Bounds on the magnetization curve of the spin-1 Heisenberg antiferromagnet on a five-coordinated trigonal net, J = (1, 1, 1/4)

Spins 1 sit on an infinite five-coordinated trigonal net. Its 3D cell has six sites (A1 to A6), and A3(0,0,−1) is A3 shifted by (0,0,−1) cells. Each cell's 15 bonds form three symmetry classes:
class 1, J₁ = 1: A1–A5, A2–A3, A4–A6 (making dimers)
class 2, J₂ = 1: A1–A3(0,0,−1), A1–A6, A2–A4(0,−1,−1), A2–A5(−1,−1,1), A3–A6(0,0,−1), A4–A5(−1,0,0) (making chains)
class 3, J₃ = 1/4: A1–A2, A1–A2(1,1,0), A3–A4, A3–A4(0,−1,0), A5–A6(0,0,−1), A5–A6(1,0,−1) (making chains)
H = Σ J Sᵢ·Sⱼ − h Σ Sᶻᵢ counts each bond once, with ħ = 1. Bound the ground-state energy per site e at every h ≥ 0, and the field h* at which all spins become polarized.

Decimal bounds and ranges are rounded outwards (lower ends down, upper ends up), the cone's coefficient of sin²θ up and its highest h down. Gaps and the trial energy's size come from the rounded bounds.

Let c₁, c₂, c₃ be the mean of ⟨S·S⟩ over each class, and m that of ⟨Sᶻ⟩. Then e = (1/2)c₁ + c₂ + (1/4)c₃ − hm. A piece with total spin T has Tᶻ ≤ T, so any rising line under its levels, plotted against T, is an operator inequality in Tᶻ. Averaged over the piece's symmetry copies, it holds for these means in any state. S₁, S₂, … are a piece's spins as listed, and a sum of spins shares its letter with its quantum number.

The bond A1–A5 has levels −2, −1, 1 at T = 0, 1, 2, so c₁ ≥ max[−2, 2m − 2, 4m − 3].
The bond A1–A3(0,0,−1) likewise gives c₂ ≥ max[−2, 2m − 2, 4m − 3].
The bond A1–A2 likewise gives c₃ ≥ max[−2, 2m − 2, 4m − 3].
(a) On the three-arm star {A1, A5, A6, A3(0,0,−1)}, K = S₂+S₃+S₄ and T = S₁+K give S₁·K = (1/2)T(T+1) − (1/2)K(K+1) − 1. Its lowest level for each T is −2, −3, −4, −1, 3 at T = 0, 1, 2, 3, 4, and Tᶻ averages to 4m. So
  c₁ + 2c₂ ≥ max[−4, 12m − 10, 16m − 13].
(b) On the square {A1, A5(0,0,1), A6, A2(1,1,0)} (opposite corners first), K = S₁+S₂, L = S₃+S₄ and T = K+L give K·L = (1/2)T(T+1) − (1/2)L(L+1) − (1/2)K(K+1). Its lowest level for each T is −6, −5, −3, 0, 4 at T = 0, 1, 2, 3, 4, and Tᶻ averages to 4m. So
  2c₂ + 2c₃ ≥ max[−6, 4m − 6, 8m − 7, 12m − 9, 16m − 12].
(c) On the four-arm star {A1, A2, A5, A6, A3(0,0,−1)}, K = S₂+S₃+S₄+S₅ and T = S₁+K give S₁·K = (1/2)T(T+1) − (1/2)K(K+1) − 1. Its lowest level for each T is −2, −3, −4, −5, −1, 4 at T = 0, 1, 2, 3, 4, 5, and Tᶻ averages to 5m. So
  c₁ + 2c₂ + c₃ ≥ max[−5, 20m − 17, 25m − 21].

Minimizing e under these, with c₁ ≤ 1, c₂ ≤ 1, c₃ ≤ 1 and |m| ≤ 1, gives a broken line:
h | optimal c₁, c₂, c₃ | optimal m | e ≥
0 to 5/4 | −7/5, −13/10, −1 | 3/10 | −9/4 − (3/10)h
5/4 to 7/2 | −4/3, −4/3, −5/6 | 1/3 | −53/24 − (1/3)h
7/2 to 13/2 | −1, −1, −1/2 | 1/2 | −13/8 − (1/2)h
13/2 to 7 | 0, 0, 0 | 3/4 | −(3/4)h
above 7 | 1, 1, 1 | 1 | 7/4 − h
As e is concave in h, and its slope is at least −1, only the corners need proof, each by a positive combination of the inequalities:
  h = 0: e = (1/4)(c₁ + 2c₂) + (1/4)(c₁ + 2c₂ + c₃) ≥ −1 − 5/4 = −9/4
  h = 5/4: e = (1/8)(c₁ − 2m) + (3/8)(c₁ + 2c₂) + (1/4)(c₂ + c₃ − 4m) ≥ −1/4 − 3/2 − 7/8 = −21/8
  h = 7/2: e = (1/2)(c₁ − 2m) + (3/4)(c₂ − 2m) + (1/4)(c₂ + c₃ − 4m) ≥ −1 − 3/2 − 7/8 = −27/8
  h = 13/2: e = (1/2)(c₁ − 4m) + (3/4)(c₂ − 4m) + (1/4)(c₂ + c₃ − 6m) ≥ −3/2 − 9/4 − 9/8 = −39/8
  h = 7: e = (1/2)(c₁ − 4m) + (c₂ − 4m) + (1/4)(c₃ − 4m) ≥ −3/2 − 3 − 3/4 = −21/4

Trial states give upper bounds. In the cone state the spins have azimuth 0° at A1, 115° at A2, 270° at A3, 30° at A4, 205° at A5, 185° at A6, advancing by 0°, 0° and 100° per cell along the axes, and one polar angle θ. So e ≤ −1.5641 sin²θ + (7/4) cos²θ − h cos θ, which is least at cos θ ≈ 0.1509 h, up to 1.
State 1 has all spins up: c₁ = 1, c₂ = 1, c₃ = 1 and m = 1, so e ≤ 7/4 − h.

The pieces are added one at a time below. Gaps are relative to 1.564, the size of the trial energy at h = 0. The last column is what the inequalities allow once e is at most the trial energy, before that is rounded.
h | e ≥ from bonds | with (a) | with (b) | with (c) | e ≤ | gap | m over its saturated value
0 | −3.500 | −2.500 | −2.500 | −2.250 | −1.564 (cone) | 44% | ≤ 0.51
1 | −3.500 | −2.667 | −2.563 | −2.550 | −1.639 (cone) | 58% | ≤ 0.59
2 | −3.500 | −3.000 | −2.875 | −2.875 | −1.865 (cone) | 65% | ≤ 0.67
3 | −3.500 | −3.334 | −3.209 | −3.209 | −2.243 (cone) | 62% | ≤ 0.76
4 | −3.750 | −3.750 | −3.625 | −3.625 | −2.771 (cone) | 55% | 0.13 to 0.83
5 | −4.250 | −4.250 | −4.125 | −4.125 | −3.449 (cone) | 43% | 0.23 to 0.91
6 | −4.750 | −4.750 | −4.625 | −4.625 | −4.279 (cone) | 22% | 0.36 to 0.98

Above h = 7 the lower bound equals the polarized state's energy, so h* ≤ 7. The cone is lower than that state up to h = 6.628. So 6.628 ≤ h* ≤ 7.000.